Enclosing the natural occupation numbers of 1,2,5-thiadiazole

1,2,5-Thiadiazole, C₂H₂N₂S, is the planar ring S–N–CH–CH–N, numbered 1 to 5 in that order. The ring atoms lie on a circle in the yz plane, with z pointing from its centre to S1 and numbers increasing from +z towards +y, and outside bonds are radial. Its bonds, and their symmetric copies, are S1–N2 = 1.66, N2–C3 = 1.31, C3–C4 = 1.44 and C–H = 1.09 Å. Ĥ is the Coulomb Hamiltonian of 6 π electrons (38 more are frozen) in 5 orbitals: π₁² π₂² π₃² of Hartree–Fock (RHF) in cc-pVDZ, and the 2 virtual π combinations closest to the STO-3G space. Its rounded integrals define a finite-basis problem, not the continuum one. Energies are in mEh, with totals counted from E(RHF) = −583.302 Eh. The Fock levels are π₁ −596 (26% on S1), π₂ −428 (38% each on N2 and N5), π₃ −369 (59% on S1), π₄ 160 (29% each on N2 and N5) and π₅ 312 (38% each on C3 and C4). Percentages are uncertified weights of orbitals on atoms and, below, of vectors in excitations i → a of the RHF determinant (only the largest are listed).

ψ is the lowest of 28 ¹A₁ states (in C₂v), and n₁ ≥ … ≥ n₅ are the eigenvalues of its spin-summed one-electron density matrix. Given sharp floors L under its energy and β under the next level, bound them from the energies E and occupations of trial states φ: the normalized Møller–Plesset wavefunctions through a given order. Bounds are rounded outwards. Widths are taken from the printed bounds; other table entries, intermediate steps and diagnostics use unrounded values.

As an exception, sums of occupations come from their rounded bounds. The margin (±) from Weyl's inequality is rounded up.

The second ¹A₁ level (67% π₃ → π₄), rounded down, is β = 227. A verified Cholesky factorization of Ĥ − β plus a rank-one term proves that only ψ lies below it (this step needs the whole matrix, and is not timed below). A converged Temple bound gives L ≈ −55.973. By Eckart, the angle between φ and ψ has sin²θ ≤ (E − L)/(β − L). Half of any orbital's occupation is a probability, sin²α, and no measurement separates two states by more than their angle, so α moves by at most θ. By min–max this holds for each n_k.

Order 2 lies 2.8302 above L, so θ ≤ arcsin √(2.8302/282.973) ≈ 0.1002. Its n₄ = 0.0603 has α = 0.1745, so ψ's lies between 2 sin²(0.1745 − θ) and 2 sin²(0.1745 + θ), in [0.011, 0.148]. Its n₃ = 1.9474 has α = 1.4080, so ψ's lies between 2 sin²(1.4080 − θ) and 2 sin²(1.4080 + θ), in [1.864, 1.993]. Weyl's inequality with the trace distance gives only n₄ = 0.0603 ± 0.201, which does not even prove it positive. The last column divides by the uncertified true n₄ = 0.0929.
φ | dimension | ms to find φ | E − L | θ ≤ | true θ (uncertified) | n₃ of φ | of ψ | n₄ of φ | of ψ | width/n₄
RHF | 1 | <0.1 | 56.0 | 0.461 | 0.27 | 2 | [1.604, 2] | 0 | [0, 0.396] | 4.3
order 1 | 16 | 0.3 | 11.3 | 0.202 | 0.13 | 1.9743 | [1.807, 2] | 0.0310 | [0, 0.206] | 2.2
order 2 | 28 | 0.4 | 2.83 | 0.101 | 0.067 | 1.9474 | [1.864, 1.993] | 0.0603 | [0.011, 0.148] | 1.5
order 3 | 28 | 0.5 | 0.762 | 0.0519 | 0.036 | 1.9311 | [1.888, 1.964] | 0.0767 | [0.041, 0.122] | 0.87
order 4 | 28 | 0.6 | 0.205 | 0.0270 | 0.019 | 1.9223 | [1.900, 1.942] | 0.0850 | [0.064, 0.109] | 0.48
order 6 | 28 | 0.8 | 0.0131 | 0.00680 | 0.0047 | 1.9157 | [1.910, 1.922] | 0.0912 | [0.085, 0.097] | 0.13
order 8 | 28 | 1 | 0.000645 | 0.00151 | 0.0010 | 1.9141 | [1.9128, 1.9154] | 0.0926 | [0.0913, 0.0939] | 0.028

With order 8's θ ≤ 0.00151:
occupation | φ's natural orbital | in φ | α | in ψ
n₁ | 51% π₃ | 1.9944 | 1.5178 | [1.99406, 1.99471]
n₂ | 51% π₁ | 1.9462 | 1.4061 | [1.9452, 1.9473]
n₃ | 100% π₂ | 1.9141 | 1.3620 | [1.9128, 1.9154]
n₄ | 100% π₄ | 0.0926 | 0.2168 | [0.0913, 0.0939]
n₅ | 100% π₅ | 0.0527 | 0.1630 | [0.0517, 0.0537]

The weak occupations, from n₄ on, add up to [0.1430, 0.1476], while 6 less the others gives [0.1425, 0.1480]. Between 0.02 and 1.98, a common rule for choosing active orbitals, lie n₂ to n₅, and provably no others. Lowering L by 0.1 would widen n₄ to [0.077, 0.110], by 1 to [0.049, 0.149] and by 10 to [0.001, 0.308].